A particle on a graph of six sites and ten bonds with one lead

A particle hops with amplitude −1 along the bonds 1–2, 1–3, 1–4, 2–5, 2–6, 3–4, 3–5, 3–6, 4–5, 4–6, and along semi-infinite chains: one at site 2. The graph's sites have energies ε, and the chains' sites 0. Is the bottom of the spectrum, E₀, a bound state below the band edge −2?
  (a) ε = (0, 0, 0, 0, 0, 0)
  (b) ε = (1, 0, 2, 0, 2, 0)
  (c) ε = (−1, 0, 0, −1, 0, 0)
  (d) ε = (1, 1, 3, 1, 3, 0)

Bounds are rounded outwards (lower ones down, upper ones up). Percentages come from the rounded numbers as printed.

(a) No hopping is positive, so for any positive ψ, H minus the ratios Hψ/ψ is a sum of squares. The least ratio is therefore a lower bound, even if ψ is not normalizable. Let ψ change by a factor x with each step out along a chain, where the ratio is then −x − 1/x. With x = 1/3 and ψ = (9, 9, 11, 11, 9, 9), Hψ on the graph is
  −9 − 11 − 11 = −31, −9 − 9 − 9 − 3 = −30, −9 − 11 − 9 − 9 = −38, −9 − 11 − 9 − 9 = −38, −9 − 11 − 11 = −31, −9 − 11 − 11 = −31
The least ratio is −38/11 there and −10/3 outside, so E₀ ≥ −38/11 ≥ −3.4546.

For an upper bound, take x = 1/3 and ψ = (4, 4, 5, 5, 4, 4). A chain at site i has the amplitudes ψᵢx, ψᵢx², …, which add ψᵢ²x²/(1 − x²) to the squared norm and −2ψᵢ²x/(1 − x²) to the energy. Over the chains Σψᵢ² = 16, so ⟨H⟩ = [−2(16 + 20 + 20 + 16 + 16 + 25 + 20 + 20 + 20 + 20) − 16·(3/4)]/[114 + 16·(1/8)] = −199/58 ≤ −3.4310. As that is below −2, the particle binds.

Hence −3.4546 ≤ E₀ ≤ −3.4310, a gap of 1.6% of the trial state's binding energy (3.431 − 2 = 1.431). Numerically (uncertified) E₀ ≈ −3.4318, so the lower bound has 97% of the slack.

(b) With x = 3/7 and ψ = (18, 24, 17, 26, 14, 24), Hψ is
  18 − 24 − 17 − 26 = −49, −18 − 14 − 24 − 72/7 = −464/7, 34 − 18 − 26 − 14 − 24 = −48, −18 − 17 − 14 − 24 = −73, 28 − 24 − 17 − 26 = −39, −24 − 17 − 26 = −67
The least ratio is −48/17 there and −58/21 outside, so E₀ ≥ −48/17 ≥ −2.8236.

For an upper bound, take x = 3/7 and ψ = (6, 8, 6, 9, 5, 8). Over the chains Σψᵢ² = 64, so ⟨H⟩ = [−2(48 + 36 + 54 + 40 + 64 + 54 + 30 + 48 + 45 + 72) + 36 + 72 + 50 − 64·(21/20)]/[306 + 64·(9/40)] = −2228/801 ≤ −2.7815. As that is below −2, the particle binds.

Hence −2.8236 ≤ E₀ ≤ −2.7815, a gap of 5.4% of the trial state's binding energy (2.7815 − 2 = 0.7815). Numerically E₀ ≈ −2.7831, so the lower bound has 96% of the slack.

(c) With x = 1/3 and ψ = (24, 17, 23, 29, 18, 18), Hψ is
  −24 − 17 − 23 − 29 = −93, −24 − 18 − 18 − 17/3 = −197/3, −24 − 29 − 18 − 18 = −89, −29 − 24 − 23 − 18 − 18 = −112, −17 − 23 − 29 = −69, −17 − 23 − 29 = −69
The least ratio is −31/8 there and −10/3 outside, so E₀ ≥ −31/8 = −3.875.

For an upper bound, take x = 2/7 and ψ = (4, 3, 4, 5, 3, 3). Over the chains Σψᵢ² = 9, so ⟨H⟩ = [−2(12 + 16 + 20 + 9 + 9 + 20 + 12 + 12 + 15 + 15) − 16 − 25 − 9·(28/45)]/[84 + 9·(4/45)] = −1633/424 ≤ −3.8514. As that is below −2, the particle binds.

Hence −3.875 ≤ E₀ ≤ −3.8514, a gap of 1.3% of the trial state's binding energy (3.8514 − 2 = 1.8514). Numerically E₀ ≈ −3.8544, so the lower bound has 87% of the slack.

(d) With x = 2/3 and ψ = (21, 25, 17, 25, 13, 30), Hψ is
  21 − 25 − 17 − 25 = −46, 25 − 21 − 13 − 30 − 50/3 = −167/3, 51 − 21 − 25 − 13 − 30 = −38, 25 − 21 − 17 − 13 − 30 = −56, 39 − 25 − 17 − 25 = −28, −25 − 17 − 25 = −67
The least ratio is −56/25 there and −13/6 outside, so E₀ ≥ −2.24.

For an upper bound, take x = 2/3 and ψ = (5, 6, 4, 6, 3, 7). Over the chains Σψᵢ² = 36, so ⟨H⟩ = [−2(30 + 20 + 30 + 18 + 42 + 24 + 12 + 28 + 18 + 42) + 25 + 36 + 48 + 36 + 27 − 36·(12/5)]/[171 + 36·(4/5)] = −2212/999 ≤ −2.2142. As that is below −2, the particle binds.

Hence −2.24 ≤ E₀ ≤ −2.2142, a gap of 12% of the trial state's binding energy (2.2142 − 2 = 0.2142). Numerically E₀ ≈ −2.2158, so the lower bound has 94% of the slack.